Intermediate Hamiltonians for a sum of two powers

In the continuum in three dimensions, H = −∇² + V(r) (ħ = 1, mass ½), with V(r) = r^(5/2) + 4r. Bound the lowest level E with ℓ = 0 and with ℓ = 1, by splitting off a solvable harmonic Hamiltonian H₀ and projecting the rest on N functions. Errors, in brackets, are relative to the kinetic energy.

Bounds are rounded outwards (lower ones down, upper ones up). Errors come from the printed numbers.

Write H = H₀ + W with W > 0. By Cauchy–Schwarz, W ≥ Σ|i⟩(B⁻¹)ᵢⱼ⟨j| for any N functions, where Bᵢⱼ = ⟨i|1/W|j⟩. Bazley takes H₀'s lowest eigenstates, so the levels are bounded below by those of an N×N matrix, but capped at the first level of H₀ that is left out. Ritz's upper bound uses ⟨i|W|j⟩ in place of B⁻¹. Integrals and eigenvalues are enclosed in interval arithmetic, and errors are measured from the middle of a validated node count's interval. The tables give that matrix's lowest eigenvalue, the cap, and the resulting bounds.

For ℓ = 0, 6.930078 < E < 6.930079, with a kinetic energy near 2.74, and the next level is between 13.83367 and 13.83368, with a kinetic energy near 5.95. The base potential 2.25r² leaves W = 4r − 2.25r² + r^(5/2). H₀'s levels begin 4.5, 10.5 and 16.5, and its first two reduced radial functions are r e^(−3r²/4) and (1 − r²)r e^(−3r²/4). In the first, ⟨1/W⟩ ≈ 0.459229, whose inverse 2.17756 replaces ⟨W⟩ ≈ 2.52853. For N = 2, with normalized functions, B ≈ [[0.4592291, 0.1475065], [0.1475065, 0.3911894]] and B⁻¹ ≈ [[2.47765, −0.934251], [−0.934251, 2.90859]].
N | matrix's lowest | cap | lower | Ritz | lower, next level
1 | 6.678 | 10.5 | 6.67 (9.5%) | 7.029 (3.6%) | 10.50 (56%)
2 | 6.8447 | 16.5 | 6.844 (3.1%) | 6.941 (0.40%) | 13.54 (4.9%)
3 | 6.8932 | 22.5 | 6.893 (1.4%) | 6.9327 (0.096%) | 13.72 (1.9%)
4 | 6.9108 | 28.5 | 6.910 (0.73%) | 6.93098 (0.033%) | 13.784 (0.83%)
6 | 6.92253 | 40.5 | 6.9225 (0.28%) | 6.93028 (0.0074%) | 13.817 (0.28%)

Lowering the base to 2.25r² − 9 makes W more nearly constant, but lowers the caps. In its lowest state, ⟨1/W⟩ ≈ 0.08719272, whose inverse 11.4688 replaces ⟨W⟩ ≈ 11.5285. For N = 2, with normalized functions, B ≈ [[0.08719272, 0.005714510], [0.005714510, 0.08154919]] and B⁻¹ ≈ [[11.52176, −0.8073805], [−0.8073805, 12.31911]].
N | matrix's lowest | cap | lower | Ritz | lower, next level
1 | 6.9688 | 1.5 | 1.50 (198%) | 7.029 (3.6%) | 1.5 (207%)
2 | 6.92718 | 7.5 | 6.9271 (0.11%) | 6.941 (0.40%) | 7.50 (106%)
3 | 6.92759 | 13.5 | 6.9275 (0.094%) | 6.9327 (0.096%) | 13.50 (5.6%)
4 | 6.92857 | 19.5 | 6.9285 (0.058%) | 6.93098 (0.033%) | 13.8303 (0.057%)
6 | 6.929469 | 31.5 | 6.92946 (0.023%) | 6.93028 (0.0074%) | 13.8323 (0.023%)
The cap sets the lower bound on E at N = 1.
The lowered base gives the better lower bound on E at N = 2, 3, 4 and 6.

For ℓ = 1, 10.5750363 < E < 10.5750364, with a kinetic energy near 4.36, and the next level is between 17.291826 and 17.291827, with a kinetic energy near 7.60. With the base 2.25r², H₀'s levels begin 7.5, 13.5 and 19.5, and its first two reduced radial functions are r²e^(−3r²/4) and (1 − 3r²/5)r²e^(−3r²/4). In the first, ⟨1/W⟩ ≈ 0.3387906, whose inverse 2.95168 replaces ⟨W⟩ ≈ 3.16801. For N = 2, with normalized functions, B ≈ [[0.338791, 0.0811181], [0.0811181, 0.305050]] and B⁻¹ ≈ [[3.15238, −0.838274], [−0.838274, 3.50106]].
N | matrix's lowest | cap | lower | Ritz | lower, next level
1 | 10.452 | 13.5 | 10.45 (2.9%) | 10.669 (2.2%) | 13.50 (50%)
2 | 10.5436 | 19.5 | 10.543 (0.73%) | 10.5818 (0.16%) | 17.10 (2.5%)
3 | 10.5641 | 25.5 | 10.564 (0.25%) | 10.5764 (0.031%) | 17.236 (0.73%)
4 | 10.57023 | 31.5 | 10.5702 (0.11%) | 10.57543 (0.0090%) | 17.271 (0.27%)
6 | 10.57368 | 43.5 | 10.5736 (0.033%) | 10.575100 (0.0015%) | 17.2867 (0.067%)

Lowering the base to 2.25r² − 9 makes W more nearly constant, but lowers the caps. In its lowest state, ⟨1/W⟩ ≈ 0.0825268, whose inverse 12.1173 replaces ⟨W⟩ ≈ 12.16801. For N = 2, with normalized functions, B ≈ [[0.0825268404, 0.00504476109], [0.00504476109, 0.0784647013]] and B⁻¹ ≈ [[12.165081, −0.78213420], [−0.78213420, 12.794870]].
N | matrix's lowest | cap | lower | Ritz | lower, next level
1 | 10.6173 | 4.5 | 4.50 (139%) | 10.669 (2.2%) | 4.5 (168%)
2 | 10.574060 | 10.5 | 10.500 (1.7%) | 10.5818 (0.16%) | 10.50 (89%)
3 | 10.57403 | 16.5 | 10.5740 (0.024%) | 10.5764 (0.031%) | 16.50 (10%)
4 | 10.574491 | 22.5 | 10.57449 (0.013%) | 10.57543 (0.0090%) | 17.2899 (0.025%)
6 | 10.574867 | 34.5 | 10.57486 (0.0040%) | 10.575100 (0.0015%) | 17.29121 (0.0081%)
The cap sets the lower bound on E at N = 1 and 2.
The lowered base gives the better lower bound on E at N = 3, 4 and 6.